A band-filling lower bound for the Kondo lattice model on the square bilayer at n = 2/3

Spin-½ electrons move on an infinite two-dimensional lattice with sites A and B in each cell. Each site i also has a localized spin ½, labelled i′. Each cell's bonds, with the far end's cell offset in brackets, are of two types:
  α: A–A(1,0), B–B(1,0), A–A(0,1), B–B(0,1), with t = 1
  β (between the layers): A–B, with t = 1.5
Each site has five bonds.

  H = −Σ_bonds t T_ij + Σ_sites J_K S_i·S_i′,

with T_ij = Σ_σ (c†_iσ c_jσ + h.c.), n_i = n_i↑ + n_i↓ and S_i the spin at i. Here J_K = 0.5. There are n = 2/3 electrons per site, or 4/3 per cell, and e is the ground-state energy per site. How well does Pauli's principle for composite fermions bound e?

Bounds are rounded outwards (lower ones down, upper ones up), and a tiny safety margin can shift even round values. Gaps and percentages come from the printed numbers.

All sites are equivalent, so a ground state averaged over lattice symmetries and spin rotations has ⟨n_iσ⟩ = 1/3. Let F_i = (S_i′·σ)c_i, with σ the Pauli matrices, and y = S_i·S_i′. Summed over spin, c†F = 2y and F†F = (3/4)n_i − 2y. The mean anticommutators are 1 for c and 3/4 − 2⟨y⟩ for F, with no cross term, and ⟨y⟩ ≥ −1/2 makes the latter at most 7/4. For any μ and λ, H − (μ − 3λ/4)N is a quadratic form in (c, F), and each level ε of the hopping matrix gives it the block [[ε − μ, 0.125 + λ/2], [0.125 + λ/2, λ]]. Since 0 ≤ A†A ≤ {A, A†} for any sum A of these operators, the matching block of occupations lies between 0 and diag(1, 7/4). Its least energy f is the sum of the negative eigenvalues of that diagonal matrix times the form's block. They solve E² − τE + D = 0, with τ the product's trace and D its determinant. With both spins,
  e ≥ (2/3)μ − 0.5λ + 2 avg f(ε),
where avg is the mean over the levels.

At wave vector k the levels solve ε² + (4 cos k₁ + 4 cos k₂)ε + 1.75 + 2 cos 2k₁ + 4 cos(k₁ + k₂) + 4 cos(k₁ − k₂) + 2 cos 2k₂ = 0. Let w sum the products of t over the walks of j steps from A to each site. By j:
    1: 1.5 on B; 1 on A(−1,0), A(0,−1), A(0,1), A(1,0). Σw² = 6.25.
    2: 6.25 on A; 3 on B(−1,0), B(0,−1), B(0,1), B(1,0); 2 on A(−1,−1), A(−1,1), A(1,−1), A(1,1); 1 on A(−2,0), A(0,−2), A(0,2), A(2,0). Σw² = 95.0625.
    3: 21.375 on B; 15.75 on 4 sites; 9 on 4 sites; 4.5 on 4 sites; 3 on 8 sites; 1 on 4 sites. Σw² ≈ 1930.1.
    4: 95.0625 on A; 67.5 on 4 sites; 51 on 4 sites; 29.5 on 4 sites; 18 on 8 sites; 6 on 8 sites; 4 on 8 sites; 1 on 4 sites. Σw² ≈ 44159.
The moment M_j = avg ε^j is (−1)^j w at the start, and M_2j = Σw². So M_2 = 6.25, M_4 = 95.0625, M_6 ≈ 1930.1 and M_8 ≈ 44159, and odd ones vanish. Numbers marked ≈ are rounded from exact fractions, which the later steps use.

A site's |t| add up to 5.5, so x = ε/5.5 lies in [−1, 1], and any polynomial p(x) ≤ f there gives a bound. It suffices that p ≤ 0, p ≤ τ and p² − τp + D ≥ 0, which exact root isolation confirms. The mean of x^j is M_j/5.5^j, shown rounded where it is long.
  μ = −0.9, λ = 0: τ = ε + 0.9, D = −7/256, p = −2.826x² + 1.825x − 0.305, and −0.6 + 2(−0.305 − 2.826 × 25/121) gives e ≥ −2.3778.
  μ = −0.9, λ = 0: τ = ε + 0.9, D = −7/256, p = 1.676x⁴ + 0.79x³ − 3.814x² + 1.518x − 0.175, and −0.6 + 2(−0.175 − 3.814 × 25/121 + 1.676 × 0.103886) gives e ≥ −2.1779.
  μ = −1.5, λ = 0: τ = ε + 1.5, D = −7/256, p = 1.886x⁶ − 2.558x⁵ − 1.727x⁴ + 4.193x³ − 2.132x² + 0.367x − 0.033, and −1 + 2(−0.033 − 2.132 × 25/121 − 1.727 × 0.103886 + 1.886 × 0.0697289) gives e ≥ −2.0428.
For the last, with each entry rounded from its exact value:
ε | τ | D | roots | f | p
−5.5 | −4.000 | −0.027 | −4.007, 0.007 | −4.007 | −4.008
−4.125 | −2.625 | −0.027 | −2.635, 0.010 | −2.635 | −2.880
−2.75 | −1.250 | −0.027 | −1.272, 0.022 | −1.272 | −1.272
−1.375 | 0.125 | −0.027 | −0.114, 0.239 | −0.114 | −0.327
0 | 1.500 | −0.027 | −0.018, 1.518 | −0.018 | −0.033
1.375 | 2.875 | −0.027 | −0.009, 2.884 | −0.009 | −0.018
2.75 | 4.250 | −0.027 | −0.006, 4.256 | −0.006 | −0.017
4.125 | 5.625 | −0.027 | −0.005, 5.630 | −0.005 | −0.006
5.5 | 7.000 | −0.027 | −0.004, 7.004 | −0.004 | −0.004

Upper bounds come from trial states. Uncorrelated sites, filled at random so as to minimize just the on-site terms, have energy −0.25. A Fermi sea among frozen local spins (a net spin of 0.07 per site) gives e ≤ −1.8458. Separate strips holding 3/5 of the bonds, in matrix-product states of bond dimension 50, give e ≤ −1.5616. A gap is the distance from a lower bound to −1.8458, relative to the energy −0.25 + 1.8458 = 1.5958 gained over the uncorrelated sites.

Higher degrees use longer walks:
highest degree allowed | μ | λ | lower bound | gap | seconds
2 | −0.9 | 0 | −2.3778 | 33% | 0.4
4 | −0.9 | 0 | −2.1779 | 21% | 0.3
6 | −1.5 | 0 | −2.0428 | 12% | 0.2
8 | −1.33 | 0.01 | −1.9632 | 7.4% | 0.3
12 | −1.25 | 0.02 | −1.9244 | 4.9% | 0.4
16 | −1.23 | 0.02 | −1.9099 | 4.0% | 0.7
24 | −1.26 | 0.01 | −1.8969 | 3.2% | 0.8

Bounding the two parts of H separately gives −1.8612 for the free band (at degree 24) and −0.25 for the on-site term, or −2.1112 together, a gap of 17%. The table's last row closes 81% of that. With λ = 0, which leaves out the identity for F†F, degree 24 gives −1.9047 in place of −1.8969.

Anderson's bound instead spreads one cell of H − μN over equivalent terms of an operator h on the sites A00 B00 A01 A10, numbered from 1, and takes its lowest level over all particle numbers. Sites are named by position, so B10 is site B of cell (1,0). The best weights, at μ = −1.14, round to
  h = −4(T_13 + T_14)/2 − 1.5 T_12 + S_1·S_1′ + 2.28 n_1.
With 0, 1, 2, … electrons the lowest levels are about 0.00, −2.53, −4.530, −4.530, −4.530, −4.530, −4.530, −0.50, 4.56. The proved minimum gives e ≥ [−4.5302 − 1.14 × 4/3]/2 = −3.0251.
Below, J_K varies, and new upper bounds are from mean-field states.
J_K | separate parts | degree 24 | cluster | upper bound
0.125 | −1.9237 | −1.8641 | −3.0189 | −1.8436
0.25 | −1.9862 | −1.8725 | −3.0201 | −1.8440
0.5 | −2.1112 | −1.8969 | −3.0251 | −1.8458
1 | −2.3612 | −1.9914 | −3.0470 | −1.8573
2 | −2.8612 | −2.2777 | −3.1501 | −1.8977
The cluster never beats the degree-24 bound here.

Result: −1.8969 ≤ e ≤ −1.8458, a gap of 3.2%. The lower bound comes from band filling at degree 24, by a separate certificate that is not shown.